Onsager's lower bound for Bi⁶⁶⁺

Bi⁶⁶⁺ (chlorine-like bismuth) has 17 electrons and a fixed nucleus, with H = Σᵢ(−½∇ᵢ² − 83/rᵢ) + W (continuum, nonrelativistic, atomic units), where W sums 1/rᵢⱼ over 136 pairs. Bound its lowest energy E by replacing W with a one-electron potential.

Bounds are rounded outwards (lower ones down, upper ones up). Gaps and percentages come from the printed numbers.

The Hartree–Fock determinant [Ne] 3s² 3p⁵ ²P° gives E ≤ −15130. Its repulsion, 1278, is a spherical Hartree energy of 1454 less X = 176 for exchange and self-interaction. Dropping W leaves hydrogenic shells with 2, 8 and 7 electrons, so E ≥ −83²(2/2 + 8/8 + 7/18) ≥ −16458.

Smear each electron into a unit cloud ∝ exp(−|x − xᵢ|²/s²). By Newton's theorem two clouds repel by at most 1/rᵢⱼ, and the 17 clouds minus any screening charge σ have positive Coulomb energy, a square that we drop. If σ is a sum of Gaussians with charges q and radii a,

W ≥ Σᵢu(rᵢ) − D,  u(r) = Σq erf(r/√(a² + s²))/r − 1/(√(2π)s),  D = ΣΣqq′/√(π(a² + a′²)).

The electrons are now independent, so E is at least the sum of the 17 lowest levels of −½∇² − 83/r + u, less D. One Gaussian, with q = 15.2, a = 0.074 and s = 0.031, makes u = 15.2 erf(r/√0.006437)/r − 1/(0.031√(2π)) and D = 15.2²/(0.074√(2π)) ≤ 1245.57. Sturm counts bound the levels from below, per electron: 1s² −3248.21, 2s² −708.28, 2p⁶ −696.98, 3s² −297.98, 3p⁵ −291.81, so E ≥ −14149.87 − 1245.57 ≥ −15396.

Mean radii run from 0.018 to 0.18, so let each electron take, at each r, the allowed s that makes u largest. Each row refits the parameters (the first four rows start from the later ones), and its gap is measured from −15130.

Gaussians in σ | total charge | allowed widths | E ≥ | gap | gap/X | seconds
1 | 15.2 | 0.031 | −15396 | 266 | 1.51 | 0.4
3 | 17 | 0.029 | −15369 | 239 | 1.36 | 0.3
3 | 16.94 | 0.021, 0.057 | −15316 | 186 | 1.06 | 0.4
3 | 17 | 0.016, 0.029, 0.065 | −15301 | 171 | 0.972 | 0.4
1 | 14.3 | all | −15338 | 208 | 1.18 | 0.3
2 | 16.5 | all | −15292 | 162 | 0.920 | 0.4
3 | 16.9 | all | −15288 | 158 | 0.898 | 0.9

Of the first row's gap, more Gaussians alone remove 10%, free widths alone 22%, and both 41%.

With the single width 0.029, (q, a) = (1.4, 0.032), (6.4, 0.053), (9.2, 0.14) gives D ≤ 1282.27 and, per electron, the lower bounds 1s² −3236.90, 2s² −707.95, 2p⁶ −695.25, 3s² −293.55, 3p⁵ −287.62, so E ≥ −14086.40 − 1282.27 ≥ −15369.

The last row's (q, a) = (1.9, 0.018), (6.6, 0.053), (8.4, 0.15) gives D ≤ 1360.79 (the unrounded sum of self-energies near 80.0, 328, 188 and cross terms near 253, 119, 393). At a few radii, with one term for each Gaussian and the smeared electron's self-energy last, adding the terms as rounded:

r | best s | u(r) | screened charge 83 − ru
0.01 | 0.012 | 92 + 136 + 63 − 33 = 258 | 80.4
0.02 | 0.015 | 73 + 129 + 63 − 27 = 238 | 78.2
0.05 | 0.025 | 37.2 + 102.0 + 60.2 − 16.0 = 183.4 | 73.8
0.1 | 0.044 | 18.9 + 63.4 + 53.3 − 9.1 = 126.5 | 70.4
0.2 | 0.085 | 9.5 + 32.8 + 37.8 − 4.7 = 75.4 | 67.9
0.5 | 0.24 | 3.79 + 13.15 + 16.59 − 1.66 = 31.87 | 67.1

Its lowest levels, beside those of the bare nucleus:

subshell | electrons | −83²/2n² | level ≥ | running sum
1s | 2 | −3445 | −3202.76 | −6405.52
2s | 2 | −861 | −703.22 | −7811.96
2p | 6 | −861 | −688.67 | −11943.98
3s | 2 | −383 | −287.37 | −12518.72
3p | 5 | −383 | −281.53 | −13926.37

So E ≥ −13926.37 − 1360.79 ≥ −15288, and the gap of 158 is 1.0% of the upper bound's size and 12% of the repulsion. Deleting each Gaussian in turn, without refitting, costs 66, 322 and 185.

Evaluating each step in the determinant splits the gap (uncertified):

source | first row | last row
smearing | 132.9 | 71.3
square: clouds about their spherical mean | 105.0 | 84.8
square: that mean minus σ | 25.3 | 0.2
the rest: orbital relaxation, mesh and rounding | 2.8 | 1.7

The hole energy, u minus the potential of σ, stands in for exchange. Per electron:

orbital | ⟨r⟩ | s there | exchange | hole energy | ratio
1s | 0.018 | 0.014 | −29.0 | −44.4 | 1.5
2s | 0.076 | 0.034 | −10.9 | −19.2 | 1.8
2p | 0.064 | 0.030 | −10.8 | −21.9 | 2.0
3s | 0.18 | 0.077 | −4.69 | −9.14 | 1.9
3p | 0.17 | 0.073 | −4.41 | −9.82 | 2.2

Summed over the determinant's electrons, hole energies overshoot exchange by 31, 83 and 36 in shells n = 1, 2 and 3. The gap is 57% of the 3p orbital's binding energy, 278.